Cluster expansion of a lattice gas on the square lattice of alternating rows: how to share the energy among clusters

The infinite square lattice of alternating rows consists of the integer points (x, y), of type A for even y and B for odd y, with metric R² = x² + y². Each site has an occupation n = 0 or 1, and H = Σ V nᵢnⱼ + Σ W nᵢnⱼnₖ − Σ μ nᵢ, counting each pair once, with couplings labelled by symmetry class. W₁ acts on every image of the right triangle (0,0), (1,0), (0,1) (2 per site). W₂ acts on every image of the right triangle (0,0), (0,1), (1,1) (2 per site).

class | R² | example | pairs per site
1 | 1 | (0,0) to (0,1), A–B | 1
1′ | 1 | (0,0) to (1,0), A–A | 1/2
1″ | 1 | (0,1) to (1,1), B–B | 1/2

Bound the ground-state energy per site, E₀, for (V₁, V₁′, V₁″, W₁, W₂, μ) = (4, −2, −1, −1, 1, 7), (3, 1, 1, 1, 1, 12) and (3, 3, 1, 1, 1, 16).

With spatial averages θ = ⟨n⟩, P = ⟨nᵢnⱼ⟩ and T = ⟨nᵢnⱼnₖ⟩, the energy per site is E = V₁P₁ + (1/2)V₁′P₁′ + (1/2)V₁″P₁″ + 2W₁T₁ + 2W₂T₂ − (1/2)μθ_A − (1/2)μθ_B. If a cluster's energy ε averages to E over its symmetry images, then E₀ ≥ min ε. Equal shares divide each coefficient by the number of such terms in the cluster. Optimized shares, from a linear program, move weight between terms that are congruent under the lattice's symmetries. Consistent marginals also allow differences of congruent products that are not in H, which average to zero too. Every bound is checked exactly on all states. The clusters need not be nested, and a site's letter also stands for its value.

sites | cluster | terms in θ_A, θ_B, P₁, P₁′, P₁″, T₁, T₂ | states up to symmetry
4 | a (0,0), b (1,0), c (0,1), d (1,1) | 2, 2, 2, 1, 1, 2, 2 | 10
6 | a (0,−1), b (1,−1), c (0,0), d (1,0), e (0,1), f (1,1) | 2, 4, 4, 1, 2, 4, 4 | 24
8 | a (0,−1), b (1,−1), c (−1,0), d (0,0), e (1,0), f (2,0), g (0,1), k (1,1) | 4, 4, 4, 3, 2, 8, 4 | 88
9 | a (0,0), b (1,0), c (2,0), d (0,1), e (1,1), f (2,1), g (0,2), k (1,2), l (2,2) | 6, 3, 6, 4, 2, 8, 8 | 168
12 | a (−1,−1), b (0,−1), c (1,−1), d (2,−1), e (−1,0), f (0,0), g (1,0), k (2,0), l (−1,1), m (0,1), o (1,1), p (2,1) | 4, 8, 8, 3, 6, 12, 12 | 1120

The 4-site cluster can be checked by hand. The table below lists its states up to symmetry, with their sums of the terms in θ_A, θ_B, P₁, P₁′, P₁″, T₁, T₂, and their energies.
For (4, −2, −1, −1, 1, 7), equal shares for (θ_A, θ_B, P₁, P₁′, P₁″, T₁, T₂) are (−7/4, −7/4, 2, −1, −1/2, −1, 1), which gives ε₁ ≥ −21/4.
For (3, 1, 1, 1, 1, 12), equal shares are (−3, −3, 3/2, 1/2, 1/2, 1, 1), which gives ε₂ ≥ −6.
For (3, 3, 1, 1, 1, 16), equal shares are (−4, −4, 3/2, 3/2, 1/2, 1, 1), which gives ε₃ ≥ −9.

abcd | sums of its terms | 4ε₁ | 2ε₂ | 2ε₃
0000 | 0, 0, 0, 0, 0, 0, 0 | 0 | 0 | 0
0001 | 0, 1, 0, 0, 0, 0, 0 | −7 | −6 | −8
0011 | 0, 2, 0, 0, 1, 0, 0 | −16 | −11 | −15
0100 | 1, 0, 0, 0, 0, 0, 0 | −7 | −6 | −8
0101 | 1, 1, 1, 0, 0, 0, 0 | −6 | −9 | −13
0110 | 1, 1, 0, 0, 0, 0, 0 | −14 | −12 | −16
0111 | 1, 2, 1, 0, 1, 0, 1 | −11 | −12 | −18
1100 | 2, 0, 0, 1, 0, 0, 0 | −18 | −11 | −13
1101 | 2, 1, 1, 1, 0, 1, 0 | −21 | −12 | −16
1111 | 2, 2, 2, 1, 1, 2, 2 | −18 | −8 | −14

For (4, −2, −1, −1, 1, 7), take vacancies only where 2x + y ≡ 1 mod 4 (4-site cell). Its moments (θ_A, θ_B, P₁, P₁′, P₁″, T₁, T₂) are (1, 1/2, 1/2, 1, 0, 1/2, 0), so E₀ ≤ −21/4. The table gives a lowest state of each cluster under equal shares, and its lower bounds. Gaps, in brackets, are relative to the ordering energy (a uniformly random configuration’s energy minus this one’s), −23/8 + 21/4 = 19/8. Consistent marginals gain nothing over optimized shares on these clusters. An entry “same” repeats the bound to its left.

sites | lowest state | equal | optimized
4 | 1101 | −21/4 | same
6 | 011101 | −21/4 | same
8 | 11100111 | −23/4 (21%) | −21/4
9 | 111010111 | −16/3 (3.5%) | −21/4
12 | 010111110101 | −21/4 | same

So E₀ = −21/4. On 8 sites equal shares pick 11100111, which, averaged over the cluster's symmetries, gives ⟨d⟩ = 0 but ⟨c⟩ = 1, although these are congruent.

For (3, 1, 1, 1, 1, 12), take the structure found for (4, −2, −1, −1, 1, 7). Its moments are (1, 1/2, 1/2, 1, 0, 1/2, 0), so E₀ ≤ −6. Gaps, in brackets, are relative to the ordering energy, −9/2 + 6 = 3/2. Consistent marginals gain nothing over optimized shares on these clusters.

sites | lowest state | equal | optimized
4 | 0110 | −6 | same
6 | 011001 | −6 | same
8 | 11100111 | −17/2 (167%) | −6
9 | 101111101 | −13/2 (33%) | −6
12 | 101111011011 | −13/2 (33%) | −6

So E₀ = −6.

For (3, 3, 1, 1, 1, 16), take vacancies only where 2x + y ≡ 0 mod 4 (4-site cell). Its moments are (1/2, 1, 1/2, 0, 1, 0, 1/2), so E₀ ≤ −9. Gaps, in brackets, are relative to the ordering energy, −25/4 + 9 = 11/4. Consistent marginals gain nothing over optimized shares on these clusters.

sites | lowest state | equal | optimized
4 | 0111 | −9 | same
6 | 110111 | −9 | same
8 | 11100111 | −23/2 (91%) | −9
9 | 101111101 | −59/6 (30%) | −9
12 | 111110011111 | −28/3 (12%) | −9

So E₀ = −9.

The linear programs for the two largest clusters took 0.07 s on 9 sites and 0.6 s on 12 sites.